Three-index inequalities that P, Q and G leave violated: Ni(NH)O⁻ with its Ni–O bond stretched to 2.80 Å (doublet), in the valence orbitals of 6-31G

Ni(NH)O⁻, bent to 120°, with its Ni–O bond stretched from 1.62 to 2.80 Å. Its nuclei are fixed at these points, in Å:
Ni 0.425 −0.135 0
N −0.301 −1.606 0
H −0.752 −2.521 0
O −1.13 2.193 0
We keep 23 electrons in 15 localized ROHF/6-31G valence orbitals of the doublet, freeze 22 core electrons and leave out everything beyond the span of the intrinsic atomic orbitals (built on a minimal ANO-RCC basis, with no 4p shell on Ni). Filled in Hartree–Fock: 1 = d(Ni), 2 = d′(Ni), 3 = d′′(Ni), 4 = d′′′(Ni), 5 = σ(Ni–O), 6 = sp(N), 7 = p(N), 8 = σ(N–H), 9 = s(O), 10 = pz(O), 11 = p(O). Half filled: 12 = pz(N). Empty: 13 = d′′′′(Ni), 14 = σ*(Ni–O), 15 = σ*(N–H).

H is the Hamiltonian in these orbitals, defined by its integrals rounded to doubles, and E₀ is its lowest doublet energy, in this finite basis and not the continuum. Energies are in millihartree, measured from the Hartree–Fock energy, rounded to −1636.11750 hartree. Hartree–Fock means the solution that our iterations reach, which need not be the lowest. Bounds are proved, rounding errors included, and other numbers are only computed. The bounds are rounded outwards, and the windows between them come from the printed numbers. A solve can stop short of its optimum, usually by under 0.1 millihartree, so two solves of the same program can differ slightly.

A lower bound L comes from a semidefinite program that writes H − L as a sum of squares, plus terms that vanish at this electron number and spin. The P, Q and G conditions supply the squares O†O in which O is a sum of terms a_p a_q (P), of terms a†_p a†_q (Q), or of terms a†_p a_q and a constant (G). The T2′ condition supplies (C + u)†(C + u) + (C + v)(C + v)†, whose three-body parts cancel. Here C is a sum of cubic terms a†_p a_q a_r, and u and v are sums of single annihilators. The T1 condition supplies C†C + CC† with C a sum of terms a_p a_q a_r. We take the state with S_z = S, and call cubic terms doublet or quartet as they change S_z by ½ or 3/2. The quartet part of T2′ has no u or v, so it is plain T2. The dual program minimizes the energy over one- and two-electron density matrices that give the vanishing terms a zero mean and no allowed square a negative one. No real state need have these relaxed density matrices. A square's mean is a quadratic form in its coefficients, so each condition says that this form's matrix has no negative eigenvalue. To write it, we normal-order the terms with respect to Hartree–Fock, and count distinct products of spin-orbital operators as orthonormal.

An upper bound comes from a trial state, for which we try two or more choices of orbitals and starting point, suggested by a rough solve with the whole T2′ doublet, and keep the most promising. Apart from the bound, we compute the state's second-order perturbation correction, from a random sample of its terms if there are too many to sum.

A selected-CI trial state of about 140,000 determinants in localized orbitals gives E₀ ≤ −165.8, and second-order perturbation theory would lower its energy by less than 0.01. P, Q and G give E₀ ≥ −227.6, so the window between the bounds is 61.8 wide.

We show by hand that no state has the relaxed density matrices of P, Q and G. Any C that is cubic in creators and annihilators has {C†, C} = C†C + CC† ≥ 0, and this anticommutator is at most a two-electron operator. To find short C that violate it, we take the terms that weigh most in the lowest eigenvectors of the T1 and T2 matrices, up to 900 for each spin and symmetry, and run a beam search over sums of up to four of them. Here are a few, picked for both violation and variety, with their coefficients rounded to integers. Spin orbitals are written as an orbital's number and a spin, n is a†a, and means are in thousandths. Everything is real, so ⟨{B†, A}⟩ = ⟨{A†, B}⟩.

Inequality 1 is of type T2, on 2 = d′(Ni), 11 = p(O) and 12 = pz(N).
Let C = a†11↑ a12↓ a2↓.
{C†, C} = n11↑ − n2↓ n11↑ − n11↑ n12↓ + n2↓ n12↓
operator | trial state | relaxed
n11↑ | 355.3 | 701.8
n2↓ n11↑ | 274.1 | 497.1
n11↑ n12↓ | 228.8 | 452.5
n2↓ n12↓ | 178.3 | 245.8
At the relaxed density matrices:
⟨{C†, C}⟩ = 701.8 − 497.1 − 452.5 + 245.8 = −2.0
That is negative, where the trial state gives 30.7. Imposing T2′ on this triple of orbitals, with every choice of spins and any u and v, raises the lower bound by less than 0.01.

Inequality 2 is of type T1, on 6 = sp(N), 8 = σ(N–H), 13 = d′′′′(Ni) and 15 = σ*(N–H).
Let A = a15↑ a13↑ a8↑ and B = a15↑ a13↑ a6↑.
{A†, A} = 1 − n8↑ − n13↑ − n15↑ + n8↑ n13↑ + n8↑ n15↑ + n13↑ n15↑
{B†, B} = 1 − n6↑ − n13↑ − n15↑ + n6↑ n13↑ + n6↑ n15↑ + n13↑ n15↑
{A†, B} = −a†8↑ a6↑ + n13↑ a†8↑ a6↑ + n15↑ a†8↑ a6↑
operator | trial state | relaxed
n8↑ | 986.3 | 982.6
n13↑ | 677.7 | 694.2
n15↑ | 16.4 | 23.6
n8↑ n13↑ | 667.3 | 681.8
n8↑ n15↑ | 6.1 | 8.7
n13↑ n15↑ | 8.7 | 9.6
a†8↑ a6↑ | 8.7 | 10.1
n13↑ a†8↑ a6↑ | 8.1 | 10.3
n15↑ a†8↑ a6↑ | 1.7 | 3.3
n6↑ | 980.9 | 974.2
n6↑ n13↑ | 659.6 | 669.6
n6↑ n15↑ | 15.3 | 20.1
At the relaxed density matrices:
⟨{A†, A}⟩ = 1000 − 982.6 − 694.2 − 23.6 + 681.8 + 8.7 + 9.6 = −0.3
⟨{B†, B}⟩ = 1000 − 974.2 − 694.2 − 23.6 + 669.6 + 20.1 + 9.6 = 7.3
⟨{A†, B}⟩ = −10.1 + 10.3 + 3.3 = 3.5
Take C = 2A − B. Then ⟨{C†, C}⟩ = −4·0.3 + 7.3 − 4·3.5 = −7.9.
That is negative, where the trial state gives 11.0. Imposing T1 on these triples of orbitals, with every choice of spins, raises the lower bound by 0.02.

Inequality 3 is of type T1, on 2 = d′(Ni), 8 = σ(N–H), 12 = pz(N), 13 = d′′′′(Ni) and 15 = σ*(N–H).
Let A = a12↓ a8↓ a15↑, B = a8↓ a2↓ a15↑ and D = a12↓ a8↓ a13↑.
{A†, A} = 1 − n15↑ − n8↓ − n12↓ + n8↓ n15↑ + n12↓ n15↑ + n8↓ n12↓
{B†, B} = 1 − n15↑ − n2↓ − n8↓ + n2↓ n15↑ + n8↓ n15↑ + n2↓ n8↓
{D†, D} = 1 − n13↑ − n8↓ − n12↓ + n8↓ n13↑ + n12↓ n13↑ + n8↓ n12↓
{A†, B} = a†12↓ a2↓ − n15↑ a†12↓ a2↓ − n8↓ a†12↓ a2↓
{A†, D} = −a†15↑ a13↑ + n8↓ a†15↑ a13↑ + n12↓ a†15↑ a13↑
{B†, D} = −a†15↑ a†2↓ a12↓ a13↑
operator | trial state | relaxed
n15↑ | 16.44 | 23.63
n8↓ | 984.37 | 981.52
n12↓ | 496.86 | 571.17
n8↓ n15↑ | 6.50 | 9.26
n12↓ n15↑ | 8.34 | 14.27
n8↓ n12↓ | 486.96 | 558.42
a†12↓ a2↓ | −260.15 | −246.13
n15↑ a†12↓ a2↓ | −3.82 | 1.24
n8↓ a†12↓ a2↓ | −256.66 | −243.21
a†15↑ a13↑ | −47.73 | −63.64
n8↓ a†15↑ a13↑ | −47.29 | −63.35
n12↓ a†15↑ a13↑ | −22.78 | −28.32
n2↓ | 673.49 | 674.26
n2↓ n15↑ | 11.24 | 17.48
n2↓ n8↓ | 664.67 | 662.07
a†15↑ a†2↓ a12↓ a13↑ | 17.11 | 33.90
n13↑ | 677.68 | 694.21
n8↓ n13↑ | 666.32 | 683.46
n12↓ n13↑ | 353.61 | 411.48
At the relaxed density matrices:
⟨{A†, A}⟩ = 1000 − 23.63 − 981.52 − 571.17 + 9.26 + 14.27 + 558.42 = 5.63
⟨{B†, B}⟩ = 1000 − 23.63 − 674.26 − 981.52 + 17.48 + 9.26 + 662.07 = 9.40
⟨{D†, D}⟩ = 1000 − 694.21 − 981.52 − 571.17 + 683.46 + 411.48 + 558.42 = 406.46
⟨{A†, B}⟩ = −246.13 − 1.24 + 243.21 = −4.16
⟨{A†, D}⟩ = 63.64 − 63.35 − 28.32 = −28.03
⟨{B†, D}⟩ = −33.90
Take C = 6A + 5B + D. Then ⟨{C†, C}⟩ = 36·5.63 + 25·9.40 + 406.46 − 60·4.16 − 12·28.03 − 10·33.90 = −80.82.
That is negative, where the trial state gives 280.03. Imposing T1 on these triples of orbitals, with every choice of spins, raises the lower bound by 0.03.

Inequality 4 is of type T1, on 2 = d′(Ni), 8 = σ(N–H), 12 = pz(N), 13 = d′′′′(Ni) and 15 = σ*(N–H).
Let A = a15↓ a8↓ a2↓, B = a15↓ a13↓ a12↓ and D = a13↓ a8↓ a2↓.
{A†, A} = 1 − n2↓ − n8↓ − n15↓ + n2↓ n8↓ + n2↓ n15↓ + n8↓ n15↓
{B†, B} = 1 − n12↓ − n13↓ − n15↓ + n12↓ n13↓ + n12↓ n15↓ + n13↓ n15↓
{D†, D} = 1 − n2↓ − n8↓ − n13↓ + n2↓ n8↓ + n2↓ n13↓ + n8↓ n13↓
{A†, B} = a†2↓ a†8↓ a13↓ a12↓
{A†, D} = −a†15↓ a13↓ + n2↓ a†15↓ a13↓ + n8↓ a†15↓ a13↓
{B†, D} = −a†12↓ a†15↓ a8↓ a2↓
operator | trial state | relaxed
n2↓ | 673.49 | 674.26
n8↓ | 984.37 | 981.52
n15↓ | 13.75 | 21.53
n2↓ n8↓ | 664.67 | 662.07
n2↓ n15↓ | 9.19 | 14.20
n8↓ n15↓ | 3.09 | 5.70
a†2↓ a†8↓ a13↓ a12↓ | 27.89 | 33.34
a†15↓ a13↓ | −24.01 | −39.89
n2↓ a†15↓ a13↓ | −16.06 | −28.21
n8↓ a†15↓ a13↓ | −24.03 | −41.08
n12↓ | 496.86 | 571.17
n13↓ | 389.60 | 460.19
n12↓ n13↓ | 211.25 | 295.35
n12↓ n15↓ | 6.70 | 13.70
n13↓ n15↓ | 5.06 | 9.86
a†12↓ a†15↓ a8↓ a2↓ | 10.32 | 12.86
n2↓ n13↓ | 243.93 | 288.62
n8↓ n13↓ | 381.03 | 447.65
At the relaxed density matrices:
⟨{A†, A}⟩ = 1000 − 674.26 − 981.52 − 21.53 + 662.07 + 14.20 + 5.70 = 4.66
⟨{B†, B}⟩ = 1000 − 571.17 − 460.19 − 21.53 + 295.35 + 13.70 + 9.86 = 266.02
⟨{D†, D}⟩ = 1000 − 674.26 − 981.52 − 460.19 + 662.07 + 288.62 + 447.65 = 282.37
⟨{A†, B}⟩ = 33.34
⟨{A†, D}⟩ = 39.89 − 28.21 − 41.08 = −29.40
⟨{B†, D}⟩ = −12.86
Take C = 8A − B + D. Then ⟨{C†, C}⟩ = 64·4.66 + 266.02 + 282.37 − 16·33.34 − 16·29.40 + 2·12.86 = −131.49.
That is negative, where the trial state gives 223.85. Imposing T1 on these triples of orbitals, with every choice of spins, raises the lower bound by 0.02.

Inequality 5 is of type T1, on 1 = d(Ni), 5 = σ(Ni–O), 6 = sp(N), 8 = σ(N–H), 13 = d′′′′(Ni) and 15 = σ*(N–H).
Let A = a15↓ a13↓ a8↓, B = a15↓ a13↓ a6↓ and D = a15↓ a5↓ a1↓.
{A†, A} = 1 − n8↓ − n13↓ − n15↓ + n8↓ n13↓ + n8↓ n15↓ + n13↓ n15↓
{B†, B} = 1 − n6↓ − n13↓ − n15↓ + n6↓ n13↓ + n6↓ n15↓ + n13↓ n15↓
{D†, D} = 1 − n1↓ − n5↓ − n15↓ + n1↓ n5↓ + n1↓ n15↓ + n5↓ n15↓
{A†, B} = −a†8↓ a6↓ + n13↓ a†8↓ a6↓ + n15↓ a†8↓ a6↓
{A†, D} = a†8↓ a†13↓ a5↓ a1↓
{B†, D} = a†6↓ a†13↓ a5↓ a1↓
operator | trial state | relaxed
n8↓ | 984.37 | 981.52
n13↓ | 389.60 | 460.19
n15↓ | 13.75 | 21.53
n8↓ n13↓ | 381.03 | 447.65
n8↓ n15↓ | 3.09 | 5.70
n13↓ n15↓ | 5.06 | 9.86
a†8↓ a6↓ | 10.31 | 10.69
n13↓ a†8↓ a6↓ | 8.65 | 10.82
n15↓ a†8↓ a6↓ | 1.53 | 3.26
a†8↓ a†13↓ a5↓ a1↓ | −2.03 | −2.29
n6↓ | 975.49 | 969.69
n6↓ n13↓ | 369.44 | 433.79
n6↓ n15↓ | 12.69 | 17.60
a†6↓ a†13↓ a5↓ a1↓ | 7.35 | 9.77
n1↓ | 687.58 | 717.49
n5↓ | 930.61 | 858.09
n1↓ n5↓ | 636.09 | 620.82
n1↓ n15↓ | 9.45 | 15.81
n5↓ n15↓ | 12.44 | 17.07
At the relaxed density matrices:
⟨{A†, A}⟩ = 1000 − 981.52 − 460.19 − 21.53 + 447.65 + 5.70 + 9.86 = −0.03
⟨{B†, B}⟩ = 1000 − 969.69 − 460.19 − 21.53 + 433.79 + 17.60 + 9.86 = 9.84
⟨{D†, D}⟩ = 1000 − 717.49 − 858.09 − 21.53 + 620.82 + 15.81 + 17.07 = 56.59
⟨{A†, B}⟩ = −10.69 + 10.82 + 3.26 = 3.39
⟨{A†, D}⟩ = −2.29
⟨{B†, D}⟩ = 9.77
Take C = 8A − 3B + D. Then ⟨{C†, C}⟩ = −64·0.03 + 9·9.84 + 56.59 − 48·3.39 − 16·2.29 − 6·9.77 = −114.75.
That is negative, where the trial state gives 124.29. Imposing T1 on these triples of orbitals, with every choice of spins, raises the lower bound by 0.02.

Now we try longer operators. For each condition below we find the lowest eigenvector of its whole matrix at the relaxed density matrices of P, Q and G. We rank its cubic terms by their squared coefficient times their diagonal element's height above that eigenvalue. We take the highest, with every choice of spins on the same orbitals, and impose the condition on those alone, with any u and v for T2′. The eigenvalues are those of that smaller matrix, in thousandths. A negative eigenvalue is a violation, and any above −0.05 is shown as 0.

T1 quartet:
cubic terms | lowest eigenvalue | fifth | E₀ ≥ | gain
20 | −6.1 | 0 | −227.5 | 0.1
60 | −6.9 | 0 | −227.4 | 0.2
200 | −7.1 | −1.1 | −227.4 | 0.2
910 (all) | −7.1 | −3.7 | −227.0 | 0.6

T2′ doublet:
cubic terms | lowest eigenvalue | fifth | E₀ ≥ | gain
48 | 0 | 0 | −227.6 | 0.0
140 | −39.2 | 0 | −227.2 | 0.4
434 | −102.8 | −24.6 | −224.4 | 3.2
1100 | −138.3 | −47.3 | −218.0 | 9.6
2898 | −153.9 | −78.8 | −202.4 | 25.2
9900 (all) | −155.1 | −94.6 | −193.9 | 33.7